Moment hierarchy for the spin-1/2 Heisenberg model on a bond-depleted diamond lattice, J = (1, 0.2, −0.4, 0.5)

Spins 1/2 sit on an infinite diamond lattice with 3/16 of its bonds removed. Its 3D cell has eight sites (A1, A2, B1 to B6), and B3(0,−1,0) is B3 shifted by (0,−1,0) cells. Each cell's 13 bonds form four symmetry classes:
class 1, J₁ = 1: B1–B2, B3–B6, B4–B5 (making dimers)
class 2, J₂ = 0.2: A1–B1, A1–B3(0,−1,0), A1–B5(0,0,1), A2–B2(1,0,0), A2–B4, A2–B6 (making three-arm stars)
class 3, J₃ = −0.4: B1–B4(−1,0,1), B2–B3, B5–B6(0,−1,0) (making dimers)
class 4, J₄ = 0.5: A1–A2 (making dimers)
H = Σ J Sᵢ·Sⱼ counts each bond once, with ħ = 1. Bound the ground-state energy per site, e.

Bounds and proved ranges are rounded outwards (lower ends down, upper ends up). Gaps and percentages come from the printed numbers.

Let c₁, c₂, c₃, c₄ be the means of ⟨S·S⟩ over each class. Then e = 0.375 c₁ + 0.15 c₂ − 0.15 c₃ + 0.0625 c₄. Squares give a first bound. Their four-spin terms cancel by S×S = iS, and an unbonded pair is given its extreme S·S.
Let S be A1's spin, and L₂ the sum over B1, B3(0,−1,0), B5(0,0,1) and L₄ the spin of A2. For U = −1.8 S − 0.2 L₂ − 0.5 L₄ + iS×(0.3 L₂ + L₄) and V = 0.9 + S·(0.3 L₂ + L₄),
  0 ≤ U†·U + V² = 3.24 + 2.13 S·L₂ + 5.2 S·L₄ + 0.1075 L₂² + 0.65 L₂·L₄ + L₄².
On average S·L₂ = 3c₂, S·L₄ = c₄, L₂² ≤ 3.75, L₂·L₄ ≤ 0.75 and L₄² = 0.75, so 6.39 c₂ + 5.2 c₄ ≥ −4.880625.
Let S be B1's spin, and L₁ the spin of B2, L₂ the spin of A1 and L₃ the spin of B4(−1,0,1). For U = −1.6 S − 0.5 L₁ − 0.1 L₂ + 0.2 L₃ + iS×(L₁ + 0.2 L₂ − 0.3 L₃) and V = 0.8 + S·(L₁ + 0.2 L₂ − 0.3 L₃),
  0 ≤ U†·U + V² = 2.56 + 4.4 S·L₁ + 1.2 S·L₂ − 2.29 S·L₃ + L₁² + 0.4 L₁·L₂ − 0.65 L₁·L₃ + 0.04 L₂² − 0.13 L₂·L₃ + 0.1075 L₃².
On average S·L₁ = c₁, S·L₂ = c₂, S·L₃ = c₃, L₁² = 0.75, L₁·L₂ ≤ 0.25, L₁·L₃ ≥ −0.75, L₂² = 0.75, L₂·L₃ ≥ −0.75 and L₃² = 0.75, so 4.4 c₁ + 1.2 c₂ − 2.29 c₃ ≥ −4.105625.
Multiplying by 0.01202 and 0.061 and adding gives e ≥ −0.30911 + R, with the remainder R = 0.1066 c₁ − 0.000008 c₂ − 0.01031 c₃ − 0.000004 c₄ (rounded away from zero). Since c₁ ≥ −3/4, c₂ ≤ 1/4, c₃ ≤ 1/4 and c₄ ≤ 1/4, R ≥ −0.08254. So e ≥ −0.3917.

Any state bounds e from above. These repeat a unit along the given cell vectors, perhaps with commuting or disjoint gates on top, so that interval arithmetic can evaluate them on the infinite lattice.
optimized unit | repeated by | e ≤
24 unentangled spins | (1,1,−1) (1,0,1) (0,1,1) | −0.1612
16 spins with 26 commuting gates exp(−iθSᶻSᶻ), one a bond, in local axes | (1,1,0) (1,0,1) (0,1,1) | −0.3281
one 14-site and one 10-site cluster | (1,0,1) (1,−1,−1) (0,1,−1) | −0.3328
one 14-site and one 10-site cluster joined by two 4-site, four 3-site and two 2-site gates | (1,0,1) (1,−1,−1) (0,1,−1) | −0.3328

The matrix ⟨P†Q⟩ over any list of operators is positive semidefinite in every state. A ground state averaged over symmetries keeps its energy, so entries can be equated under translations and 6 point operations, and many vanish or coincide by spin symmetries and time reversal. Optimizing over the remaining entries, or moments, is a semidefinite program, whose dual certificate is verified in interval arithmetic. Lists are centred on A1 and B1, with 1 included, and reach is the sum of an operator's sites' distances from the centre, in bonds. For example, with A1, B1, A2 as sites 0 to 2, the matrix's real part, summed over components, includes
P \ Q | S₀ | S₁ | S₂ | iS₀×S₁ | iS₀×S₂
S₀ | 3/4 | c₂ | c₄ | −c₂ | −c₄
S₁ | c₂ | 3/4 | ⟨S₁·S₂⟩ | c₂ | 0
S₂ | c₄ | ⟨S₁·S₂⟩ | 3/4 | 0 | c₄
iS₀×S₁ | −c₂ | c₂ | 0 | 3/8 − (1/2)c₂ | (1/2)⟨S₁·S₂⟩
iS₀×S₂ | −c₄ | 0 | c₄ | (1/2)⟨S₁·S₂⟩ | 3/8 − (1/2)c₄

rung | operators added (how many at each centre) | moments | e ≥ | relative gap to −0.3328 | uncertified c₁, c₂, c₃, c₄ | seconds
1 | Sᵢ to reach 1 (5+4) | 9 | −0.5532 | 66% | −0.750, −0.750, 0.750, −0.750 | <0.1
2 | Sᵢ to reach 3 (29+26) | 123 | −0.4938 | 48% | −0.725, −0.572, 0.710, −0.475 | <0.1
3 | Sᵢ·Sⱼ on bonds to reach 3 (13+10) | 163 | −0.3810 | 14% | −0.718, −0.286, 0.190, −0.641 | <0.1
4 | Sᵢ×Sⱼ on bonds to reach 5 (31+27) | 515 | −0.3380 | 1.6% | −0.726, −0.066, 0.072, −0.719 | 0.2
5 | rank-2 SᵢSⱼ on bonds to reach 3 (13+10) | 515 | −0.3380 | 1.6% | −0.726, −0.066, 0.072, −0.719 | 0.2
6 | products of spins two steps apart to reach 2 (45+30) | 1036 | −0.3375 | 1.4% | −0.727, −0.062, 0.070, −0.720 | 0.8
7 | three-spin products to reach 3 (60+40) | 1387 | −0.3370 | 1.3% | −0.730, −0.053, 0.065, −0.728 | 1
8 | Sᵢ to reach 5 (111+97); Sᵢ×Sⱼ on bonds to reach 7 (64+58) | 4394 | −0.3368 | 1.2% | −0.731, −0.050, 0.063, −0.730 | 31
Rank 2 is the symmetric traceless part of the tensor product, and pairs two steps apart get all three products. Three-spin products live on connected triples, as Sᵢ(Sⱼ·Sₖ) and Sᵢ·(Sⱼ×Sₖ). The levels of a two-arm star require c₁ + c₂ ≥ −1, but rungs 1, 2 and 3 have −1.500, −1.297 and −1.004. Rung 4 has −0.792.

Starting from rung 7's −0.3370, each group of operators is either dropped or extended by one shell, and the extensions' gains were used to choose rung 8:
operators | e ≥ if dropped | next reach (how many) | moments | e ≥ if extended
Sᵢ | −0.3381 | 4 (59+54) | 2181 | −0.3370
Sᵢ·Sⱼ on bonds | −0.3370 | 5 (31+27) | 1658 | −0.3370
Sᵢ×Sⱼ on bonds | −0.3382 | 7 (64+58) | 2463 | −0.3369
rank-2 SᵢSⱼ on bonds | −0.3370 | 5 (31+27) | 1658 | −0.3370
products of spins two steps apart | −0.3371 | 4 (126+102) | 3024 | −0.3370
three-spin products | −0.3375 | 5 (84+60) | 2336 | −0.3370
Adding Sᵢ·Sⱼ on bonds gained 0.1128 at first, but none of that is lost by dropping them now.

Rung 8 raises the −0.3917 worked out above to −0.3368, with a separate certificate that isn't printed. So −0.3368 ≤ e ≤ −0.3328, which is 0.1716 to 0.1756 below the unentangled state's −0.1612. Diagonalizing 16 sites with periods (1,1,0) (1,0,1) (0,1,1) gives an uncertified −0.3363. Minimizing and maximizing a mean under rung 7 and e ≤ −0.3328 bounds it too.
symmetry-averaged mean | rung 8, uncertified | best trial state | proved range
c₁ | −0.731 | −0.740 | ≤ −0.691
c₂ | −0.050 | −0.026 | −0.125 to 0.004
c₃ | 0.063 | 0.034 | not run
c₄ | −0.730 | −0.740 | ≤ −0.618
S·S on A1–B2 (2 steps) | 0.044 | not run | −0.005 to 0.099
S·S on A1–B4 (2 steps) | 0.045 | not run | −0.004 to 0.097
S·S on A1–B3 (3 steps) | −0.046 | not run | −0.107 to 0.006
S·S on A1–A2(−1,0,0) (3 steps) | −0.009 | not run | not run
S·S on A1–B4(−1,0,0) (4 steps) | 0.003 | not run | not run

At other values of J₂, rung 7 and a state with commuting gates, its repeating unit and angles chosen afresh for each row, give these bounds, beside the rung's uncertified means:
J₂ | e ≥ | e ≤ | relative gap | c₁ | c₂ | c₃ | c₄ | S·S on A1–B2
−0.4 | −0.3462 | −0.3281 | 5.5% | −0.72 | 0.08 | 0.06 | −0.68 | −0.09
−0.2 | −0.3366 | −0.3281 | 2.6% | −0.73 | 0.04 | 0.07 | −0.73 | −0.04
0 | −0.3333 | −0.3281 | 1.6% | −0.74 | 0.00 | 0.07 | −0.75 | 0.00
0.4 | −0.3526 | −0.3281 | 7.5% | −0.68 | −0.17 | 0.06 | −0.56 | 0.12
0.6 | −0.3905 | −0.3478 | 12% | −0.59 | −0.32 | 0.09 | −0.24 | 0.18
1 | −0.4981 | −0.4435 | 12% | −0.51 | −0.38 | 0.11 | −0.07 | 0.19